Weighted cluster bounds for the Hubbard model with exchange on the Tasaki square lattice at n = 1

Spin-½ electrons move on an infinite two-dimensional lattice with sites A, B and C in each cell. Each cell's bonds, with the far end's cell offset in brackets, are of two types:
  α (base): A–A(1,0), A–A(0,1), with t = 1, J = 1
  β (teeth): A–B, A–C, B–A(1,0), C–A(0,1), with t = 2, J = 4
Coordination numbers are 8 for A, and 2 for B and C.

  H = Σ_bonds [−t T_ij + J S_i·S_j] + Σ_sites U d_i,

with T_ij = Σ_σ (c†_iσ c_jσ + h.c.), n_i = n_i↑ + n_i↓, d_i = n_i↑ n_i↓ and S_i the spin at i. Here U = 6. There is n = 1 electron per site, and e is the ground-state energy per site. How well do clusters of 2 to 8 sites bound e from below?

Bounds are rounded outwards (lower ones down, upper ones up), and levels are rounded down unless marked “about”. Unless stated otherwise, gaps and percentages come from the printed numbers.

Single bonds. Sharing each site's terms equally among its bonds writes H − μ Σ n_i, with μ = 3, as a sum of two-site operators h.
  α, 2 per cell (1 = A, 2 = A): h = −T_12 + S_1·S_2 + 0.75(d_1 + d_2) − 0.375(n_1 + n_2). Its covalent and even ionic singlets form [[−1.5, −2], [−2, 0]]. With N = 0 to 4 electrons the lowest levels are 0, −1.375, −0.75 − 0.25√73 ≥ −2.8861, −1.375 and 0.
  β, 4 per cell (1 = A, 2 = B): h = −2 T_12 + 4 S_1·S_2 + 0.75 d_1 + 3 d_2 − 0.375 n_1 − 1.5 n_2. Its covalent and even ionic singlets form [[−4.875, −4], [−4, 0]]. The levels are 0, −0.9375 − 0.0625√1105 ≥ −3.0151, −7.1217, −0.9375 − 0.0625√1105 ≥ −3.0151 and 0.
A cell has ⟨Σ n_i⟩ = 3, so e ≥ [2 × (−2.8861) + 4 × (−7.1217) + 3 × 3]/3 ≥ −8.4197.

Upper bounds come from trial states. Uncorrelated sites, filled at random so as to minimize just the on-site terms, have energy 0. A Hartree–Fock state (local spins up to 0.41, a net spin of 0.17 per site) gives e ≤ −2.3235. Separate strips holding 5/6 of the bonds, in matrix-product states of bond dimension 120, give e ≤ −2.5821. A gap is the distance from a lower bound to −2.5821, relative to the energy 2.5821 gained over the uncorrelated sites.

Anderson's clusters. Averaging a ground state over the lattice's symmetries keeps its energy and gives equivalent terms equal means. The equivalent sites are B ~ C. So if a cluster operator h has the same total coefficient, for each type of term, as one cell of H − μ Σ n_i, then 3e − 3μ = ⟨h⟩, which is at least the lowest level λ of h over all sectors of particle number and Sᶻ. Each bound has its own best μ, and a cluster's means refer to a mixture of the lowest states of h with the right density. The table gives the lower bound on e when each total is shared equally, and when the shares are optimized. Sites are named by position, so B10 is site B of cell (1,0).
row | sites | shape | bonds | largest sector | equal weights | optimized | gap | seconds
(a) | A00 B00 A10 | triangle | 1α 2β | 9 | −4.2549 | −4.2549 | 65% | <0.1
(b) | A00 B00 C00 A01 | triangle, one dangling site | 1α 3β | 36 | −4.7334 | −4.1472 | 61% | 0.3
(c) | A00 B00 C00 A01 A10 | two triangles | 2α 4β | 100 | −4.0758 | −3.9003 | 51% | 0.2
(d) | A00 B00 C00 A01 B01 A10 | two triangles, one dangling site | 2α 5β | 400 | −4.3035 | −3.8911 | 51% | 0.9
(e) | A01 B01 A10 C10 A11 B11 | two triangles, one dangling site | 2α 5β | 400 | −4.2730 | −3.3617 | 30% | 0.5
(f) | A00 B00 C00 A01 B01 A10 A11 | three triangles, 4-ring | 4α 6β | 1225 | −3.9969 | −3.8015 | 47% | 1
(g) | A01 B01 A10 C10 A11 B11 A21 | three triangles | 3α 6β | 1225 | −3.9772 | −3.3318 | 29% | 1
(h) | A00 B00 C00 A01 B01 A10 C10 A11 | four triangles, 4-ring | 4α 8β | 4900 | −3.7477 | −3.7477 | 45% | 3
(i) | A01 B01 A10 C10 A11 B11 C11 A12 | three triangles, one dangling site | 3α 7β | 4900 | −4.0718 | −2.9264 | 13% | 13
With equal weights (b), (d), (e) and (i) each lose to some smaller cluster. Optimized, (e) with 6 sites beats every equal-weight row. At equal size, optimized (g) beats (f) and (i) beats (h) despite having fewer bonds.

Number the sites as listed, from 1. Row (b) has bonds α 14, β 12 13 34. Its optimized weights, at μ = 3.3, round to
  h = −2 T_14 − 2.4 T_12 − 3.98 T_13 − 1.62 T_34 + 2 S_1·S_4 + 7.72 S_1·S_2 + 8 S_1·S_3 + 0.28 S_3·S_4 + 6.1 d_1 − 0.1 d_4 + 0.17 d_2 + 11.83 d_3 − 3.06 n_1 − 0.24 n_4 + 1.63 n_2 − 8.23 n_3.
With 0, 1, 2, … electrons the lowest levels are about 0.00, −11.04, −22.337, −22.342, −22.342, −22.307, −19.22, −9.60, −1.80. The proved minimum gives e ≥ [−22.3418 + 3.3 × 3]/3 ≥ −4.1473. A separate certificate, not shown, has less rounded coefficients, and its own minimum over all particle numbers gives −4.1472.

Row (d) has bonds α 14 16, β 12 13 26 34 45. Its optimized weights, at μ = 3.69, round to
  h = −1.03 T_14 − 0.97 T_16 − 1.84 T_12 − 2.57 T_13 − 0.76 T_26 − 2.13 T_34 − 0.7 T_45 + 0.72 S_1·S_4 + 1.28 S_1·S_6 + 3.91 S_1·S_2 + 4.99 S_1·S_3 + 1.54 S_2·S_6 + 4.09 S_3·S_4 + 1.47 S_4·S_5 + 4.3 d_1 + 2.13 d_4 − 0.43 d_6 + 3.85 d_2 + 7.63 d_3 + 0.52 d_5 − 2.63 n_1 − 1.1 n_4 + 0.04 n_6 − 2.85 n_2 − 4.73 n_3 + 0.2 n_5.
The levels are about 0.00, −7.61, −15.88, −19.49, −22.739, −22.739, −22.743, −22.53, −21.68, −18.47, −15.85, −9.63, −4.14. The proved minimum gives e ≥ [−22.7432 + 3.69 × 3]/3 ≥ −3.8911.

Row (e) has bonds α 15 35, β 12 25 34 45 56. Its optimized weights, at μ = 3.18, round to
  h = −2(T_15 + T_35)/2 − 1.52(T_12 + T_34)/2 − 4.8(T_25 + T_45)/2 − 1.68 T_56 + 2(S_1·S_5 + S_3·S_5)/2 + 0.29(S_1·S_2 + S_3·S_4)/2 + 10.42(S_2·S_5 + S_4·S_5)/2 + 5.29 S_5·S_6 + 0.46(d_1 + d_3)/2 + 5.54 d_5 + 12.65(d_2 + d_4)/2 − 0.65 d_6 − 0.5(n_1 + n_3)/2 − 2.68 n_5 − 7.42(n_2 + n_4)/2 + 1.06 n_6.
The levels are about 0.00, −7.11, −15.26, −19.00, −19.621, −19.623, −19.627, −19.589, −19.41, −17.84, −14.98, −7.51, −1.08. The proved minimum gives e ≥ [−19.6268 + 3.18 × 3]/3 ≥ −3.3623. A separate certificate with less rounded coefficients gives −3.3617.

Row (g) has bonds α 15 35 57, β 12 25 34 45 56 67. In its certificate, at μ = 3.29, h is the sum over rows of the coefficient times the average of the operators.
operators | equal share | mean at equal shares (uncertified) | optimized coefficient, rounded
T_ij on β bonds, total −8:
  T_12, T_34, T_67 | 1/2 | 1.30 | −1.66
  T_25, T_45, T_56 | 1/2 | 0.74 | −6.34
d_i on A, total 6:
  d_1, d_3, d_7 | 3/4 | 0.07 | 1.08
  d_5 | 1/4 | 0.10 | 4.92
S_i·S_j on β bonds, total 16:
  S_1·S_2, S_3·S_4, S_6·S_7 | 1/2 | −0.49 | −0.16
  S_2·S_5, S_4·S_5, S_5·S_6 | 1/2 | −0.20 | 16.16
n_i on A, total −3.29:
  n_1, n_3, n_7 | 3/4 | 0.96 | −0.73
  n_5 | 1/4 | 0.97 | −2.56
The terms that leave no choice add −2(T_15 + T_35 + T_57)/3 + 12(d_2 + d_4 + d_6)/3 + 2(S_1·S_5 + S_3·S_5 + S_5·S_7)/3 − 6.58(n_2 + n_4 + n_6)/3.
The levels are about 0.00, −6.29, −13.84, −16.39, −19.23, −19.53, −19.867, −19.865, −19.79, −19.71, −19.38, −16.86, −14.65, −7.53, −1.74. The proved minimum gives e ≥ [−19.8672 + 3.29 × 3]/3 = −3.3324. A separate certificate with less rounded coefficients gives −3.3318. Equal weights let ⟨T_12⟩ exceed ⟨T_25⟩ by 0.56, and the optimum brings both to about 0.83.

Reweighting (g) gains 0.6454, or 46% of its gap at equal weights. By the unrounded bounds of separate runs, reweighting only S_i·S_j gives 67% of that gain, only T_ij gives 25%, only d_i gives 1% and only n_i gives under 1%. Reweighting all but S_i·S_j gives 54%, all but T_ij gives 69%, all but d_i gives 92% and all but n_i gives 96%.

The gap 0.7497 of (g) splits among the terms of H by the difference of their uncertified means:
term | coefficient per site | mean in the bound | in the best trial state | part of the gap
T_ij on α bonds | −2/3 | 0.1507 | 0.0643 | 0.058
T_ij on β bonds | −8/3 | 0.8286 | 0.5996 | 0.611
d_i on A | 2 | 0.1015 | 0.0909 | −0.021
d_i on B and C | 4 | 0.0769 | 0.0482 | −0.115
S_i·S_j on α bonds | 2/3 | 0.1036 | 0.0576 | −0.031
S_i·S_j on β bonds | 16/3 | −0.3002 | −0.2537 | 0.248

Result: −2.9264 ≤ e ≤ −2.5821, a gap of 13%. The lower bound comes from row (i), by a separate certificate that is not shown. The best mean-field energy found, −2.3235, is too high by 0.2586 to 0.6029.